Lower bounds from smaller clusters, for a negative biexciton with hole mass 10 and electron masses 5, 5 and 1

Five point charges move in continuous three-dimensional space, with H = Σ pᵢ²/2mᵢ + Σᵢ<ⱼ qᵢqⱼ/rᵢⱼ and ħ = 1. Particles 1 to 5 have charges +1, +1, −1, −1, −1 and masses 10, 10, 5, 5, 1. E is the bottom of the spectrum, at zero total momentum, with identical particles symmetric in space. Labels such as 13 name groups of particles. Bound E by splitting H.

Bounds are rounded outwards (lower ones down, upper ones up). Gaps, and percentages of them, come from the printed numbers.

If H is split into pieces, E is at least the sum of their ground energies. An attraction −g/r with kinetic energy νk²/2, where the momentum k is conjugate to the separation, has the ground energy −g²/(2ν). An isolated pair has ν = 1/mᵢ + 1/mⱼ:
attracting pairs | g | ν | energy alone
13, 14, 23, 24 | 1 | 0.3 | −5/3
15, 25 | 1 | 1.1 | −5/11

Drop the repulsions (12, 34, 35, 45) and divide each particle's kinetic energy equally among its attractions. Rounded down, the pairs get ν₁₃ = ν₁₄ = ν₂₃ = ν₂₄ = 2/15; ν₁₅ = ν₂₅ = 8/15, so E ≥ −½[4 × 1/(2/15) + 2 × 1/(8/15)] = −16.875. Better, particle 1 gives 0.5 to 13 and 0.5 to 14; 2 gives 0.5 to 23 and 0.5 to 24; 3 gives 0.5 to 13 and 0.5 to 23; 4 gives 0.5 to 14 and 0.5 to 24; 5 gives 0.5 to 15 and 0.5 to 25. Then ν₁₃ = ν₁₄ = ν₂₃ = ν₂₄ = 0.15; ν₁₅ = ν₂₅ = 0.5, and E ≥ −½[4 × 1/0.15 + 2 × 1/0.5] ≥ −15.334.

At zero total momentum p₁ can be eliminated, and any combination Σcₙpₙ with cⱼ − cᵢ = 1 (and c₁ = 0) is conjugate to the separation of i and j. A semidefinite program picks
k₁₃ = 0.478p₂ + p₃ + 0.315p₄ + 0.336p₅, ν₁₃ = 0.212
k₁₄ = 0.478p₂ + 0.315p₃ + p₄ + 0.336p₅, ν₁₄ = 0.212
k₁₅ = 0.07p₂ + 0.049p₃ + 0.049p₄ + p₅, ν₁₅ = 0.557
k₂₃ = −0.478p₂ + 0.522p₃ − 0.162p₄ − 0.142p₅, ν₂₃ = 0.212
k₂₄ = −0.478p₂ − 0.162p₃ + 0.522p₄ − 0.142p₅, ν₂₄ = 0.212
k₂₅ = −0.07p₂ − 0.021p₃ − 0.021p₄ + 0.93p₅, ν₂₅ = 0.557
To three decimals, Σνk² is 0.199p₂² + 0.298p₃² + 0.298p₄² + 1.095p₅² + 0.199p₂·p₃ + 0.199p₂·p₄ + 0.199p₂·p₅ + 0.199p₃·p₄ + 0.198p₃·p₅ + 0.198p₄·p₅, and twice the kinetic energy is 0.2p₂² + 0.3p₃² + 0.3p₄² + 1.1p₅² + 0.2p₂·p₃ + 0.2p₂·p₄ + 0.2p₂·p₅ + 0.2p₃·p₄ + 0.2p₃·p₅ + 0.2p₄·p₅. Unrounded, the latter minus the former is positive semidefinite. So E ≥ −½[4 × 1/0.212 + 2 × 1/0.557] ≥ −11.230.

A triple can also keep part of a repulsion. Each takes a positive part of the kinetic form, which fixes its three ν (rounded here, with their shares of the isolated values; the rest of each is spent in triples that lack that pair). Its energy is at least inf (hφ)/φ for its Hamiltonian h and any φ > 0 (Barta). Here log φ is a polynomial of 255 terms in compactified distances, and Bernstein expansions verify the infimum. With optimized shares:
134 (and likewise 234): potential −0.41/r₁₃ − 0.41/r₁₄ + 0.5/r₃₄, with ν₁₃ = 0.1096 (37%), ν₁₄ = 0.1096 (37%), ν₃₄ = 0.0003 (0.075%). Its pair 13 alone would have −0.7669, and the triple is above −0.7720.
135 (and likewise 145, 235, 245): potential −0.18/r₁₃ − 0.5/r₁₅ + 0.5/r₃₅, with ν₁₃ = 0.04223 (14%), ν₁₅ = 0.32586 (30%), ν₃₅ = 0.13347 (11%). Its pair 13 alone would have −0.3836, and the triple is above −0.3881.
123 (and likewise 124): potential −0.41/r₁₃ − 0.41/r₂₃ + 0.5/r₁₂, with ν₁₃ = 0.1260 (42%), ν₂₃ = 0.1260 (42%), ν₁₂ = 0.0003 (0.15%). Its pair 13 alone would have −0.6671, and the triple is above −0.6713.
No attraction goes to 125. So E ≥ −2 × 0.7720 − 4 × 0.3881 − 2 × 0.6713 ≥ −4.439.

From above, the separately calculated fragments 1234 + 5 give E ≤ −3.457, which 300 correlated Gaussians don't improve. Relative to that energy:
pieces | E ≥ | gap | seconds
pairs, equal shares | −16.875 | 388% | –
pairs, tuned shares | −15.334 | 344% | –
pairs, mixed momenta | −11.230 | 225% | 0.02
triples | −4.439 | 28% | 64
Thus −4.439 ≤ E ≤ −3.457, from the row for triples. Triples close 87% of the gap that pairs leave.

The rest is uncertified. The triples' own trial energies add up to −4.402, so up to about 3.8% of their gap comes from bounding them, and the rest from the splitting. With the repulsions dropped, the best triples would give about −10.8. The last column is the loss, relative to |E|, of the best splitting without that triple and its copies.
triple | loss without it
134 (×2) | 43%
135 (×4) | 31%
123 (×2) | 56%